Stark shift of TeF₂ at 15 kV/cm

Treat TeF₂ as a rigid rotor with principal axes a, b and c, ignoring nuclear spin. Its calculated dipole (B3LYP/def2-TZVPPD) is 2.84 D along the b axis. With no angular momentum about the field, a state is a function of the field's direction n = (x, y, z) in the frame (a, b, c). In GHz, with its rounded rotational constants, a coupling of 0.5034 per D·kV/cm and L = −i n×∇ on the unit sphere,

H = 10.4 L_x² + 6.7 L_y² + 4.07 L_z² − 21.4y.

Bound its lowest eigenvalue E, and how well 15 kV/cm orients the dipole. All claims are about this model, not about experiment.

Bounds, including derived ones and any figure marked "at least", are rounded outwards (lower ones down, upper ones up). Gaps and percentages come from the printed bounds.

The field term alone gives E ≥ −21.4. To use the kinetic energy, take Barta's bound E ≥ min Hψ/ψ with ψ = exp(k·n). The linear part of this local energy is (14.47k_y − 21.4)y, when k_x = k_z = 0, and the rest is −10.4(n×k)_x² − 6.7(n×k)_y² − 4.07(n×k)_z². Cancelling the linear part, with k ≈ (0, 1.48, 0), proves E ≥ −22.8, worse than before. The better choice k = (0, 0.8, 0) has

Hψ/ψ ≈ −9.824y − 2.605x² − 6.656z².

Add 6.66(x² + y² + z² − 1), which is zero, and complete the squares:

4.055x² + 6.66(y − 0.7375)² + 0.004z² − 10.283.

Done in exact fractions, this gives E ≥ −10.29.

From above, k = (0, 1.1, 0) has |⟨n⟩| = coth 2|k| − 1/(2|k|) = 0.57031, with |k| = 1.1000, and energy (0.57031/1.1000)(7.235·1.1² − 21.4·1.1). Hence E ≤ −7.66.

For a convergent ladder, keep the spherical harmonics up to J, and within the rest replace the field term by its minimum, −21.4. That lowers H and leaves only shell J + 1 coupled; higher shells lie above 4.07(J + 2)(J + 3) − 21.4. At J = 0 the coupled levels solve E = −21.4²/[3(−6.93 − E)], the rest of shell 1 lies at −10.63 and −4.30, and the bound is the least of all these.

J | lower | Ritz (upper) | gap/|E| | time
0 | −17 | 0 | 219% | 4 ms
1 | −8.4 | −7.0 | 18% | 5 ms
2 | −7.777 | −7.745 | 0.41% | 6 ms
3 | −7.76816 | −7.76779 | 0.0048% | 8 ms
4 | −7.7680871 | −7.7680849 | 2.8×10⁻⁵% | 8 ms
5 | −7.7680868 | −7.7680867 | 1.3×10⁻⁶% | 10 ms

So the exponentials miss E by 32% from below and 1.4% from above, and the ladder passes them at J = 1 and J = 2. Second-order perturbation theory, −(21.4²/14.47)/3 = −10.55, is too low by at least 2.7. Harmonic libration about the field, with quanta 13.20 and 21.10, gives half their sum less 21.4, or −4.25, too high by at least 3.5.

E is concave in the field, and its slope against the relative field is −21.4⟨cos⟩, for the angle between dipole and field. At 14.85 and 15.15 kV/cm it is at least −7.64393 and −7.89274, against at most −7.76808 midway. So (−7.64393 + 7.76808)/0.01 ≤ 21.4⟨cos⟩ ≤ (−7.76808 + 7.89274)/0.01, and for TeF₂ ⟨cos⟩ lies in [0.5801, 0.5826]. The next eigenvalue of this H, 10.77 above E without a field, lies in [7.033602, 7.033603] by the last row's matrices, which is 14.8016 to 14.8017 above it.

Gaps and ratios use the printed bounds unless stated. Intermediate decimals and uncertified values are each rounded from full precision. The comparisons with E use the table's best bounds, which are tighter than the worked exponentials'.